LiH₃⁴⁺ as a chain with a short middle bond: a lower bound from the local energy of a Jastrow function, built term by term from a shortlist

Two electrons move around these fixed nuclei, with positions (x, y, z) in bohr:
  1: charge 3 at (0, 0, −0.12)
  2: charge 1 at (0, 0, 0.53)
  3: charge 1 at (0, 0, 1.03)
  4: charge 1 at (0, 0, 1.68)
E is the ground-state energy. In atomic units, without the constant repulsion between the nuclei, H = −∇²/2 + V, where ∇ acts on the coordinates of both electrons, u is the distance between them, and V is 1/u plus the sum over electrons and nuclei of −(charge)/(distance). Write Δ for ∇².
A variational calculation with many Gaussians gives −13.541, a little above E (computed). The task is to prove a lower bound without a basis set.

Terms that are alike share a coefficient, and are written as sums:
  Σ is over all the nuclei
  Σ_A is over nucleus 1
  Σ_B is over nucleus 2
  Σ_C is over nucleus 3
  Σ_D is over nucleus 4
  Σ_K is over the pair (2, 3), 0.50 apart
  Σ_L is over the pair (1, 2), 0.65 apart
Inside a sum, a is an electron's distance from the first nucleus and b from the second. So |∇a| = 1 and Δa = 2/a, and c = ∇a·∇b is the cosine of the angle between the directions to the two nuclei. Also r² = x² + y² + z². A term for one electron stands for its sum over both.
Terms for both electrons depend on u and, inside a sum, on the electrons' distances a₁ and a₂ from the nucleus, on Hylleraas's coordinates s = a₁ + a₂ and t = a₁ − a₂, and on the scalar product h of their positions measured from it. In those terms p = a₁a₂, and c is instead h/p, the cosine of the angle between the electrons. Then
  |∇s|² = 2, |∇t|² = 2, |∇u|² = 2, |∇h|² = (s² + t²)/2, ∇s·∇t = 0, ∇s·∇u = s(1 − c)/u, ∇s·∇h = sc, ∇t·∇u = t(1 + c)/u, ∇t·∇h = −tc, ∇u·∇h = −u, Δs = 2s/p, Δt = −2t/p, Δu = 4/u, Δh = 0.
They may also use v = z/√(0.2 + r²), with a subscript for the electron.

The local energy of φ = exp(−S) is
  W = Hφ/φ = V + ΔS/2 − |∇S|²/2.
For any state ψ, integration by parts gives ⟨ψ|H − W|ψ⟩ = ∫|∇ψ − ψ∇φ/φ|²/2 ≥ 0, so E ≥ inf W (Barta's inequality). Here S must be finite inside the region. It may have cusps, but no kink across a surface, which would add a delta function to W. W is concave in the coefficients of S, so optimizing them is a convex problem with one constraint for each configuration, and only a few constraints are active. Adding a multiple of f to S changes W at the rate Δf/2 − ∇S·∇f. It can raise the best bound by at most its coefficient times the sum of these rates, weighted by the active constraints' Lagrange multipliers. Limits are for ε → 0⁺. Where W diverges, the constraint is that its leading coefficient is not negative, and the rates are those of that coefficient. The rates use the printed coefficients. Multipliers and optimized values are only computed. The multipliers add up to 1, apart from those where W diverges, and negligible ones are left out. “Proved” means that W ≥ the bound was verified for all configurations by interval arithmetic on boxes, with 1/r as a coordinate far away, and with each pole bounded through its coefficient. In six dimensions that is costly, so only the last S is proved. To keep it affordable, the optimization holds the coefficient of each pole at a nucleus above 0.036, and that of 1/u above 0.15. The proved bound is rounded down, and the gaps and the final percentage come from the printed energies.

Start with S = α Σ_A(a) + β Σ_B(a) + γ Σ_C(a) + δ Σ_D(a), a product of orbitals on all the nuclei. W's poles at the nuclei must not be negative, so α ≥ 3, β ≥ 1, γ ≥ 1 and δ ≥ 1. But far away all the ∇a are parallel, so |∇S|² tends to at least 72, and the best bound is only −36. S needs each cusp only near its own nucleus.

The first new term comes from a scan of logarithms and reciprocals of sums over the nuclei, with constants sized from the charges and the variational calculation. Every candidate in turn is added, with all the coefficients roughly optimized, and one is picked by how much of the gap to the computed E it closes, with a penalty for its length. The other candidates shown are sampled afterwards, favouring those that gain, but leaving out any that beat it or nearly tie.

Round 1. About 220 candidates are tried for a term ηf, including these:
  f = 1/Σ(1/(2 + a)), for which, with m for the sum, ∇m = Σ((−1/(2 + a)²)∇a), Δm = Σ(2/(2 + a)³ − 2/(a(2 + a)²)) and Δf = 2|∇m|²/m³ − Δm/m².
  f = ln(5 Σ_A(exp(−1.5a)) + Σ_B(exp(−1.5a)) + Σ_C(exp(−1.5a)) + Σ_D(exp(−1.5a))).
  f = ln(Σ_A(exp(−1.5a)) + 0.5 Σ_B(exp(−1.5a)) + Σ_C(exp(−1.5a)) + Σ_D(exp(−1.5a))).
  f = ln(Σ_A(exp(−6a)) + Σ_B(exp(−6a)) + Σ_C(exp(−6a)) + 10 Σ_D(exp(−6a))).
  f = ln(0.03 Σ_A(exp(−1.5a)) + Σ_B(exp(−1.5a)) + Σ_C(exp(−1.5a)) + Σ_D(exp(−1.5a))).
With all the coefficients optimized again:
  f | best η | bound
  1/Σ(1/(2 + a)) | 23 | −14.9
  ln(5 Σ_A(exp(−1.5a)) + Σ_B(exp(−1.5a)) + Σ_C(exp(−1.5a)) + Σ_D(exp(−1.5a))) | −2.4 | −14.5
  ln(Σ_A(exp(−1.5a)) + 0.5 Σ_B(exp(−1.5a)) + Σ_C(exp(−1.5a)) + Σ_D(exp(−1.5a))) | −1.8 | −14.8
  ln(Σ_A(exp(−6a)) + Σ_B(exp(−6a)) + Σ_C(exp(−6a)) + 10 Σ_D(exp(−6a))) | −0.20 | −16.0
  ln(0.03 Σ_A(exp(−1.5a)) + Σ_B(exp(−1.5a)) + Σ_C(exp(−1.5a)) + Σ_D(exp(−1.5a))) | −3.3 | −20.1
Keep ln(5 Σ_A(exp(−1.5a)) + Σ_B(exp(−1.5a)) + Σ_C(exp(−1.5a)) + Σ_D(exp(−1.5a))), so that S = α Σ_A(a) + β Σ_B(a) + γ Σ_C(a) + δ Σ_D(a) + η ln(5 Σ_A(exp(−1.5a)) + Σ_B(exp(−1.5a)) + Σ_C(exp(−1.5a)) + Σ_D(exp(−1.5a))).
Refined further, the optimum has η ≈ −2.43, δ ≈ 0.13, γ ≈ −0.138, β ≈ 0.00324 and α ≈ −0.212, and before rounding gives inf W ≈ −14.5 (computed), which leaves a gap of 0.96 to the computed E.
At the optimum, the active constraints are:
  (1) electron 1 at (−0.52, 0, 0.08), 0.56 from nucleus 1; electron 2 at (0.52, 0, 0.08), 0.56 from nucleus 1; u ≈ 1.0: multiplier 0.55
  (2) electron 1 at (−0.25, 0, 0.53), 0.25 from nucleus 2; electron 2 at (0.33, 0, −0.25), 0.35 from nucleus 1; u ≈ 0.97: multiplier 0.45
  (3) electron 1 at (ε, 0, −0.12), on nucleus 1; electron 2 at (1.85, 0, 2.35), 2.0 from nucleus 4; u ≈ 3.1: εW → α − 1.33η − 3 (to three digits), multiplier 1.4
  (4) electron 1 at (ε, 0, 0.53), on nucleus 2; electron 2 at (0.51, 0, −0.42), 0.59 from nucleus 1; u ≈ 1.1: εW → β − 0.424η − 1 (to three digits), multiplier 0.2

Later terms often gain nothing until others are there, so a larger search, which is not shown, first makes a shortlist. From about 350 simple terms, sized in the same way, it adds many to S, picking each to reduce the mean square of W's shortfall below a goal near the computed E. It then drops the least useful of them until eight are left, and repeats the adding and dropping twice more.
The later rounds go back to the S of round 1, and only decide in what order to add these terms, and when to stop. Each optimizes roughly with every unused one, then fully with the three that look best, and keeps the best of those. Their pairs are tried too, and the best pair is kept instead if it does clearly better and none of the three gains much alone. Only then are the pairs shown, without near-ties. A few other terms are drawn at random for comparison. They are never kept, and are left out if they nearly tie with the best of the three, or beat it.

Round 2. The shortlist has eight candidates for a term ζf, and these look best:
  f = v₁v₂.
  f = Σ_A(h/(0.5 + s)), Δf = Σ_A(−2hs/(p(0.5 + s)²) − 2sc/(0.5 + s)² + 4h/(0.5 + s)³).
  f = u, Δf = 4/u.
Others, for comparison:
  f = Σ_B(t²/(0.5 + s)), Δf = Σ_B(4/(0.5 + s) − 4t²/(p(0.5 + s)) − 2st²/(p(0.5 + s)²) + 4t²/(0.5 + s)³).
  f = Σ_K(a/(0.1 + b)), Δf = Σ_K(2/(a(0.1 + b)) − 2a/(b(0.1 + b)²) − 2c/(0.1 + b)² + 2a/(0.1 + b)³).
With all the coefficients optimized again:
  f | rates at (1), (2), (3), (4) | weighted sum | best ζ | bound
  v₁v₂ | −0.11, 3.1, 0, 0 | 1.3 | 0.040 | −14.47
  Σ_A(h/(0.5 + s)) | 1.8, 1.7, 0, 0 | 1.8 | 0.074 | −14.39
  u | −3.9, −2.8, 0, 0 | −3.4 | −0.079 | −14.29
  Σ_B(t²/(0.5 + s)) | 1.1, −1.4, 0, −1.8 | −0.39 | no gain (meaning under about 1% of what is left to gain)
  Σ_K(a/(0.1 + b)) | −1.2, 1.6, 0, 1.7 | 0.4 | no gain
Keep u, so that S = α Σ_A(a) + β Σ_B(a) + γ Σ_C(a) + δ Σ_D(a) + η ln(5 Σ_A(exp(−1.5a)) + Σ_B(exp(−1.5a)) + Σ_C(exp(−1.5a)) + Σ_D(exp(−1.5a))) + ζu.
Refined further, the optimum has ζ ≈ −0.0802, η ≈ −2.29, δ ≈ 0.0648, γ ≈ −0.102, β ≈ 0.0658 and α ≈ −0.0108, and before rounding gives inf W ≈ −14.29 (computed), which leaves a gap of 0.75.
At the optimum, the active constraints are:
  (1) electron 1 at (0.186, 0, −0.093), 0.19 from nucleus 1; electron 2 at (1.172, 0, 0.494), 1.2 from nucleus 2; u ≈ 1.1: multiplier 0.56
  (2) electron 1 at (−0.23, 0.02, 0.58), 0.24 from nucleus 2; electron 2 at (0.32, 0, −0.13), 0.32 from nucleus 1; u ≈ 0.90: multiplier 0.41
  (3) electron 1 at (0.2, 0, 0.6), 0.21 from nucleus 2; electron 2 at (0.23, 0, −0.18), 0.24 from nucleus 1; u ≈ 0.78: multiplier 0.03
  (4) electron 1 at (ε, 0, 0.53), on nucleus 2; electron 2 at (0.52, 0, −0.02), 0.53 from nucleus 1; u ≈ 0.76: εW → β − 0.424η − 1 (to three digits), multiplier 0.029

Round 3. The shortlist has seven candidates for a term κf, and these look best:
  f = Σ_A(t²/(1 + u)²), Δf = Σ_A(4/(1 + u)² − 4t²/(p(1 + u)²) − 8t²(2 + c)/(u(1 + u)³) + 12t²/(1 + u)⁴).
  f = Σ_A(h/(0.5 + s)).
  f = Σ_L(ln(0.5 + (a − b)²)), Δf = Σ_L(4(a − b)/(a(0.5 + (a − b)²)) − 4(a − b)/(b(0.5 + (a − b)²)) + 4(1 − c)/(0.5 + (a − b)²) + 8(a − b)²(c − 1)/(0.5 + (a − b)²)²).
Another, for comparison:
  f = ln(Σ_A(exp(−1.5a)) + 0.2 Σ_B(exp(−1.5a)) + Σ_C(exp(−1.5a)) + Σ_D(exp(−1.5a))).
With all the coefficients optimized again:
  f | rates at (1), (2), (3), (4) | weighted sum | best κ | bound
  Σ_A(t²/(1 + u)²) | −2.7, 0.57, 0.10, 0 | −1.3 | −0.089 | −14.24
  Σ_A(h/(0.5 + s)) | −2.4, 1.1, −0.048, 0 | −0.89 | −0.22 | −14.21
  Σ_L(ln(0.5 + (a − b)²)) | −0.74, −3.0, −5.9, −1.4 | −1.9 | −0.031 | −14.24
  ln(Σ_A(exp(−1.5a)) + 0.2 Σ_B(exp(−1.5a)) + Σ_C(exp(−1.5a)) + Σ_D(exp(−1.5a))) | 0.86, −0.82, −2.1, −0.24 | 0.075 | no gain
Keep Σ_A(h/(0.5 + s)), so that S = α Σ_A(a) + β Σ_B(a) + γ Σ_C(a) + δ Σ_D(a) + η ln(5 Σ_A(exp(−1.5a)) + Σ_B(exp(−1.5a)) + Σ_C(exp(−1.5a)) + Σ_D(exp(−1.5a))) + ζu + κ Σ_A(h/(0.5 + s)).
Refined further, the optimum has κ ≈ −0.217, ζ ≈ −0.236, η ≈ −2.31, δ ≈ 0.00792, γ ≈ −0.0121, β ≈ 0.0583 and α ≈ 0.00281, and before rounding gives inf W ≈ −14.21 (computed), which leaves a gap of 0.67.
At the optimum, the active constraints are:
  (1) electron 1 at (0.26, 0, −0.07), 0.26 from nucleus 1; electron 2 at (0.59, 0, 0.63), 0.60 from nucleus 2; u ≈ 0.77: multiplier 0.57
  (2) electron 1 at (−0.15, 0, −0.32), 0.25 from nucleus 1; electron 2 at (0.26, 0, 0.54), 0.26 from nucleus 2; u ≈ 0.95: multiplier 0.43
  (3) electron 1 at (ε, 0, 0.53), on nucleus 2; electron 2 at (0.52, 0, −0.02), 0.53 from nucleus 1; u ≈ 0.76: εW → β − 0.424η − 1 (to three digits), multiplier 0.17

Round 4. The shortlist has six candidates for a term νf, and these look best:
  f = Σ_A(1/(0.5 + a²)), Δf = Σ_A(8a²/(0.5 + a²)³ − 6/(0.5 + a²)²).
  f = v₁v₂.
  f = Σ_L(ln(0.5 + (a − b)²)).
Others, for comparison:
  f = z²/√(0.2 + r²), Δf = −7z²/((0.2 + r²)√(0.2 + r²)) + 3r²z²/((0.2 + r²)²√(0.2 + r²)) + 2/√(0.2 + r²).
  f = ln(Σ_A(exp(−2.5a)) + Σ_B(exp(−2.5a)) + Σ_C(exp(−2.5a)) + 1.5 Σ_D(exp(−2.5a))).
With all the coefficients optimized again:
  f | rates at (1), (2), (3) | weighted sum | best ν | bound
  Σ_A(1/(0.5 + a²)) | −0.82, −1.5, 0 | −1.1 | −0.024 | −14.19
  v₁v₂ | 0.34, 5.6, 0 | 2.6 | 0.036 | −14.14
  Σ_L(ln(0.5 + (a − b)²)) | 1.1, −5.7, −1.4 | −2.1 | −0.072 | −14.11
  z²/√(0.2 + r²) | 1.6, −3.6, 0 | −0.64 | −0.029 | −14.20
  ln(Σ_A(exp(−2.5a)) + Σ_B(exp(−2.5a)) + Σ_C(exp(−2.5a)) + 1.5 Σ_D(exp(−2.5a))) | 2.0, −2.5, −1.6 | −0.21 | −0.17 | −14.17
Keep Σ_L(ln(0.5 + (a − b)²)), so that S = α Σ_A(a) + β Σ_B(a) + γ Σ_C(a) + δ Σ_D(a) + η ln(5 Σ_A(exp(−1.5a)) + Σ_B(exp(−1.5a)) + Σ_C(exp(−1.5a)) + Σ_D(exp(−1.5a))) + ζu + κ Σ_A(h/(0.5 + s)) + ν Σ_L(ln(0.5 + (a − b)²)).
Refined further, the optimum has ν ≈ −0.0714, κ ≈ −0.249, ζ ≈ −0.254, η ≈ −1.91, δ ≈ 0.103, γ ≈ −0.00681, β ≈ 0.127 and α ≈ 0.42, and before rounding gives inf W ≈ −14.11 (computed), which leaves a gap of 0.57.
At the optimum, the active constraints are:
  (1) electron 1 at (0.24, 0, 0.06), 0.30 from nucleus 1; electron 2 at (0.75, 0, 0.62), 0.76 from nucleus 2; u ≈ 0.76: multiplier 0.5
  (2) electron 1 at (−0.04, 0, −0.3), 0.18 from nucleus 1; electron 2 at (0.36, 0, 0.55), 0.36 from nucleus 2; u ≈ 0.94: multiplier 0.29
  (3) electron 1 at (−0.11, 0, −0.31), 0.22 from nucleus 1; electron 2 at (0.42, 0, 0.33), 0.47 from nucleus 2; u ≈ 0.83: multiplier 0.12
  (4) electron 1 at (0.45, 0, 0.08), 0.49 from nucleus 1; electron 2 at (−0.45, 0, 0.08), 0.49 from nucleus 1; u ≈ 0.90: multiplier 0.09
  (5) electron 1 at (ε, 0, 0.53), on nucleus 2; electron 2 at (0.24, 0, −0.05), 0.25 from nucleus 1; u ≈ 0.63: εW → β − 0.424η − 1.41ν − 1 (to three digits), multiplier 0.41
  (6) electron 1 at (ε, 0, 1.03), on nucleus 3; electron 2 at (0.26, 0, −0.41), 0.39 from nucleus 1; u ≈ 1.5: εW → γ − 0.547η − 1 (to three digits), multiplier 0.17

Round 5. The shortlist has five candidates for a term τf, and these look best:
  f = Σ_A(t²/(1 + u)²).
  f = Σ_A(1/(0.5 + a²)).
  f = v₁v₂.
Others, for comparison:
  f = Σ_B(t²u/(1 + s)²), Δf = Σ_B(4t²(2 + c)/(u(1 + s)²) + 4u/(1 + s)² − 4t²u/(p(1 + s)²) + 4st²(c − 1)/(u(1 + s)³) − 4st²u/(p(1 + s)³) + 12t²u/(1 + s)⁴).
  f = Σ(t²u/(1 + s)²), Δf = Σ(4t²(2 + c)/(u(1 + s)²) + 4u/(1 + s)² − 4t²u/(p(1 + s)²) + 4st²(c − 1)/(u(1 + s)³) − 4st²u/(p(1 + s)³) + 12t²u/(1 + s)⁴).
With all the coefficients optimized again:
  f | rates at (1), (2), (3), (4), (5), (6) | weighted sum | best τ | bound
  Σ_A(t²/(1 + u)²) | −1.7, 0.14, 0.41, 0.55, 0, 0 | −0.71 | −0.12 | −14.06
  Σ_A(1/(0.5 + a²)) | −0.34, −3.6, −2.2, 3.3, 0, 0 | −1.2 | −0.019 | −14.09
  v₁v₂ | −1.7, 6.4, 4.2, −0.19, 0, 0 | 1.5 | 0.018 | −14.09
  Σ_B(t²u/(1 + s)²) | 0.15, −0.13, 0.061, 0.35, −0.41, 0 | −0.092 | no gain
  Σ(t²u/(1 + s)²) | 1.4, −1.2, −0.051, 1.1, −0.41, −1.1 | 0.090 | no gain
Some pairs, as τf + ξg:
  f | g | best τ, ξ | bound
  Σ_A(t²/(1 + u)²) | v₁v₂ | −0.15, 0.024 | −14.03
  v₁v₂ | Σ_A(1/(0.5 + a²)) | 0.015, −0.015 | −14.08
  Σ_A(t²/(1 + u)²) | Σ_A(1/(0.5 + a²)) | −0.12, −0.00014 | −14.06
Keep Σ_A(t²/(1 + u)²) and v₁v₂, so that S = α Σ_A(a) + β Σ_B(a) + γ Σ_C(a) + δ Σ_D(a) + η ln(5 Σ_A(exp(−1.5a)) + Σ_B(exp(−1.5a)) + Σ_C(exp(−1.5a)) + Σ_D(exp(−1.5a))) + ζu + κ Σ_A(h/(0.5 + s)) + ν Σ_L(ln(0.5 + (a − b)²)) + τ Σ_A(t²/(1 + u)²) + ξv₁v₂.
Refined further, the optimum has ξ ≈ 0.0246, τ ≈ −0.139, ν ≈ −0.0677, κ ≈ −0.209, ζ ≈ −0.264, η ≈ −1.86, δ ≈ 0.0953, γ ≈ 0.0156, β ≈ 0.15 and α ≈ 0.454, and before rounding gives inf W ≈ −14.03 (computed), which leaves a gap of 0.49.
At the optimum, the active constraints with the largest multipliers, apart from those where W diverges, are:
  (1) electron 1 at (0.33, 0, 0.02), 0.36 from nucleus 1; electron 2 at (0.43, 0, 0.69), 0.46 from nucleus 2; u ≈ 0.68: multiplier 0.47
  (2) electron 1 at (−0.11, 0, −0.34), 0.25 from nucleus 1; electron 2 at (0.45, 0, 0.22), 0.55 from nucleus 2; u ≈ 0.79: multiplier 0.29
  (3) electron 1 at (0.43, 0, 0.09), 0.48 from nucleus 1; electron 2 at (−0.43, 0, 0.09), 0.48 from nucleus 1; u ≈ 0.86: multiplier 0.2
  (4) electron 1 at (0, 0, −0.33), 0.21 from nucleus 1; electron 2 at (0, 0, −1.08), 0.96 from nucleus 1; u ≈ 0.75: multiplier 0.04

Round 6. The shortlist has three candidates for a term θf:
  f = Σ_L(ln(0.2 + ab)), Δf = Σ_L(2a/(b(0.2 + ab)) + 2b/(a(0.2 + ab)) + 2c/(0.2 + ab) − a²/(0.2 + ab)² − b²/(0.2 + ab)² − 2abc/(0.2 + ab)²).
  f = Σ_L(1/(0.5 + ab)), Δf = Σ_L(−2a/(b(0.5 + ab)²) − 2b/(a(0.5 + ab)²) − 2c/(0.5 + ab)² + 2a²/(0.5 + ab)³ + 2b²/(0.5 + ab)³ + 4abc/(0.5 + ab)³).
  f = Σ_A(1/(0.5 + a²)).
Others, for comparison:
  f = Σ_C(√(0.05 + a²)), Δf = Σ_C(3/√(0.05 + a²) − a²/((0.05 + a²)√(0.05 + a²))).
  f = Σ_B(t²/(2 + s)³), Δf = Σ_B(4/(2 + s)³ − 4t²/(p(2 + s)³) − 6st²/(p(2 + s)⁴) + 24t²/(2 + s)⁵).
With all the coefficients optimized again:
  f | best θ | bound
  Σ_L(ln(0.2 + ab)) | 0.036 | −14.02
  Σ_L(1/(0.5 + ab)) | no gain
  Σ_A(1/(0.5 + a²)) | 0.015 | −14.03
  Σ_C(√(0.05 + a²)) | no gain
  Σ_B(t²/(2 + s)³) | no gain
Some pairs, as θf + ωg:
  f | g | best θ, ω | bound
  Σ_L(ln(0.2 + ab)) | Σ_L(1/(0.5 + ab)) | 0.29, 0.29 | −13.92
  Σ_A(1/(0.5 + a²)) | Σ_L(1/(0.5 + ab)) | 0.021, 0.016 | −14.03
  Σ_L(ln(0.2 + ab)) | Σ_A(1/(0.5 + a²)) | 0.062, −0.024 | −14.01
Keep Σ_L(ln(0.2 + ab)) and Σ_L(1/(0.5 + ab)), so that S = α Σ_A(a) + β Σ_B(a) + γ Σ_C(a) + δ Σ_D(a) + η ln(5 Σ_A(exp(−1.5a)) + Σ_B(exp(−1.5a)) + Σ_C(exp(−1.5a)) + Σ_D(exp(−1.5a))) + ζu + κ Σ_A(h/(0.5 + s)) + ν Σ_L(ln(0.5 + (a − b)²)) + τ Σ_A(t²/(1 + u)²) + ξv₁v₂ + θ Σ_L(ln(0.2 + ab)) + ω Σ_L(1/(0.5 + ab)).
Refined further, the optimum has ω ≈ 0.309, θ ≈ 0.31, ξ ≈ 0.0358, τ ≈ −0.275, ν ≈ −0.0452, κ ≈ −0.221, ζ ≈ −0.276, η ≈ −1.72, δ ≈ −0.00779, γ ≈ 0.097, β ≈ 0.129 and α ≈ 0.515, and before rounding gives inf W ≈ −13.92 (computed), which leaves a gap of 0.38.
At the optimum, the active constraints with the largest multipliers, apart from those where W diverges, are:
  (1) electron 1 at (−0.133, 0.001, −0.252), 0.19 from nucleus 1; electron 2 at (0.314, 0, 0.163), 0.42 from nucleus 1; u ≈ 0.61: multiplier 0.296
  (2) electron 1 at (0.38, 0, 0.02), 0.40 from nucleus 1; electron 2 at (0.64, 0, 0.98), 0.64 from nucleus 3; u ≈ 0.99: multiplier 0.25
  (3) electron 1 at (0.2, 0, 0.56), 0.20 from nucleus 2; electron 2 at (0.31, 0, 0), 0.33 from nucleus 1; u ≈ 0.57: multiplier 0.24
  (4) electron 1 at (0.26, 0, 0.04), 0.31 from nucleus 1; electron 2 at (−0.86, 0, 0.87), 0.87 from nucleus 3; u ≈ 1.4: multiplier 0.1

Round 7. The shortlist has one candidate for a term σf:
  f = Σ_A(1/(0.5 + a²)).
Others, for comparison:
  f = ln(Σ_A(exp(−3a)) + Σ_B(exp(−3a)) + Σ_C(exp(−3a)) + 2 Σ_D(exp(−3a))).
  f = Σ_L(b/(1 + a)), Δf = Σ_L(2/(b(1 + a)) − 2b/(a(1 + a)²) − 2c/(1 + a)² + 2b/(1 + a)³).
  f = Σ_B(t²/(0.5 + s)).
With all the coefficients optimized again:
  f | best σ | bound
  Σ_A(1/(0.5 + a²)) | −0.076 | −13.85
  ln(Σ_A(exp(−3a)) + Σ_B(exp(−3a)) + Σ_C(exp(−3a)) + 2 Σ_D(exp(−3a))) | no gain
  Σ_L(b/(1 + a)) | −0.31 | −13.88
  Σ_B(t²/(0.5 + s)) | 0.044 | −13.91
Keep Σ_A(1/(0.5 + a²)), so that S = α Σ_A(a) + β Σ_B(a) + γ Σ_C(a) + δ Σ_D(a) + η ln(5 Σ_A(exp(−1.5a)) + Σ_B(exp(−1.5a)) + Σ_C(exp(−1.5a)) + Σ_D(exp(−1.5a))) + ζu + κ Σ_A(h/(0.5 + s)) + ν Σ_L(ln(0.5 + (a − b)²)) + τ Σ_A(t²/(1 + u)²) + ξv₁v₂ + θ Σ_L(ln(0.2 + ab)) + ω Σ_L(1/(0.5 + ab)) + σ Σ_A(1/(0.5 + a²)).
Refined further, the optimum has σ ≈ −0.076, ω ≈ 0.47, θ ≈ 0.507, ξ ≈ 0.0339, τ ≈ −0.24, ν ≈ −0.0385, κ ≈ −0.239, ζ ≈ −0.277, η ≈ −1.62, δ ≈ −0.0228, γ ≈ 0.148, β ≈ 0.0582 and α ≈ 0.391, and before rounding gives inf W ≈ −13.85 (computed), which leaves a gap of 0.31.

With the coefficients rounded one at a time, optimizing the rest again, and with room left for the interval arithmetic,
  S = 0.413 Σ_A(a) + 0.058 Σ_B(a) + 0.166 Σ_C(a) − 0.04 Σ_D(a) − 1.6 ln(5 Σ_A(exp(−1.5a)) + Σ_B(exp(−1.5a)) + Σ_C(exp(−1.5a)) + Σ_D(exp(−1.5a))) − 0.313u − 0.3 Σ_A(h/(0.5 + s)) − 0.034 Σ_L(ln(0.5 + (a − b)²)) − 0.24 Σ_A(t²/(1 + u)²) + 0.033v₁v₂ + 0.54 Σ_L(ln(0.2 + ab)) + 0.5 Σ_L(1/(0.5 + ab)) − 0.08 Σ_A(1/(0.5 + a²))
is proved to give E ≥ −13.88. Without the electrons' repulsion the energy would be −15.242 (computed), so the bound recovers about 80% of what the repulsion adds.